H₂⁺ in a hard spheroid

Let r₁ and r₂ be the distances from z = −2 and z = 2 on the axis. An electron is kept to r₁ + r₂ < 6, with ψ = 0 on the boundary and H = −½∇² − 1/r₁ − 1/r₂, in atomic units. Enclose E, the lowest level with L_z = 0, in the 3D continuum.

Bounds are rounded outwards (lower ones down, upper ones up), as are the least and greatest ratios before they are added. Gaps come from the printed numbers.

Removing the wall and merging the charges gives E ≥ −2.

With ξ, η = (r₁ ± r₂)/4 and ψ = f(ξ)g(η), 2r₁r₂(H − ε)ψ/ψ = α(ξ) + β(η), where
  αf = (1 − ξ²)f″ − 2ξf′ − (8εξ² + 8ξ)f,
  βg = (η² − 1)g″ + 2ηg′ + 8εη²g.
For positive f and g that vanish at the wall, min α + min β ≥ 0 proves E ≥ ε, and max α + max β ≤ 0 proves E ≤ ε, since (H − ε)ψ/ψ then has one sign (Barta). Put ξ = 1 + ½t in f and η = 1 − 2t in g, with derivatives in t from now on. When a quotient's numerator and denominator are expanded in t^j(1 − t)^(n − j), it is a weighted mean of the ratios of their coefficients.

At ε = −0.5:
  αf = −(4t + t²)f″ − (4 + 2t)f′ − (4 − t²)f, and a finite α needs f″(1) = −(6/5)f′(1),
  f = (1 − t)(9 − 5t + t²) = 9 − 14t + 6t² − t³,
  α = (20 + 8t − 7t² − 5t³ + t⁴)/(9 − 5t + t²),
  with ratios 20/9 ≈ 2.222, 88/31 ≈ 2.839, 137/40 ≈ 3.425, 85/23 ≈ 3.696, 17/5 ≈ 3.400.
  βg = −(t − t²)g″ − (1 − 2t)g′ − (4 − 16t + 16t²)g,
  g = 1 − 2t + 3t² − 2t³ + t⁴,
  β = (−2 + 8t − 24t² + 48t³ − 64t⁴ + 48t⁵ − 16t⁶)/(1 − 2t + 3t² − 2t³ + t⁴),
  with ratios −2/1 ≈ −2.000, −4/4 ≈ −1.000, −14/8 ≈ −1.750, −8/10 ≈ −0.800, −14/8 ≈ −1.750, −4/4 ≈ −1.000, −2/1 ≈ −2.000.
Since 2.22 − 2.00 > 0, E ≥ −0.5.

At ε = −0.3:
  αf = −(4t + t²)f″ − (4 + 2t)f′ − (5.6 + 1.6t − 0.6t²)f,
  f = (1 − t)(63 − 36t + 9t² − t³) = 63 − 99t + 45t² − 10t³ + t⁴,
  α = (43.2 − 25.2t + 9t² − 10.4t³ + 7t⁴ − 0.6t⁵)/(63 − 36t + 9t² − t³),
  with ratios 43.2/63 ≈ 0.686, 190.8/279 ≈ 0.684, 340.2/495 ≈ 0.687, 297.4/440 ≈ 0.676, 128.4/196 ≈ 0.655, 23/35 ≈ 0.657.
  βg = −(t − t²)g″ − (1 − 2t)g′ − (2.4 − 9.6t + 9.6t²)g,
  g = 2 − 3t + 4t² − 2t³ + t⁴,
  β = (−1.8 + 4.4t − 15.6t² + 32t³ − 40t⁴ + 28.8t⁵ − 9.6t⁶)/(2 − 3t + 4t² − 2t³ + t⁴),
  with ratios −1.8/2 ≈ −0.900, −6.4/9 ≈ −0.711, −20.6/19 ≈ −1.084, −22.4/24 ≈ −0.933, −20.6/19 ≈ −1.084, −6.4/9 ≈ −0.711, −1.8/2 ≈ −0.900.
Since 0.69 − 0.71 < 0, E ≤ −0.3.

Polynomials fitted to flatten α and β do better, and are checked exactly. Numerical solutions guide the fits and each ε. The ranges are taken at ε ≈ E, and gaps are relative to the free level's binding 1/2 for charge 1. Degree 2 gave no enclosure.
degree | range of α | range of β | lower | upper | relative gap | seconds
3 | 0.40 | 0.31 | −0.43 | −0.27 | 0.32 | 0.2
4 | 0.011 | 0.010 | −0.3341 | −0.3303 | 0.0076 | 0.2
6 | 1.7e-4 | 1.6e-4 | −0.331961 | −0.331908 | 1.1e-4 | 0.2
8 | 7.4e-7 | 1.5e-6 | −0.33193554 | −0.33193518 | 7.2e-7 | 0.2
α and β approach the separation constants 0.9974 and −0.9974 (uncertified).

Varying the wall's ξ:
wall's ξ | lower | upper
1.35 | 0.06932 | 0.06933
1.5 | −0.33194 | −0.33193
1.7 | −0.58159 | −0.58158
1.9 | −0.69379 | −0.69378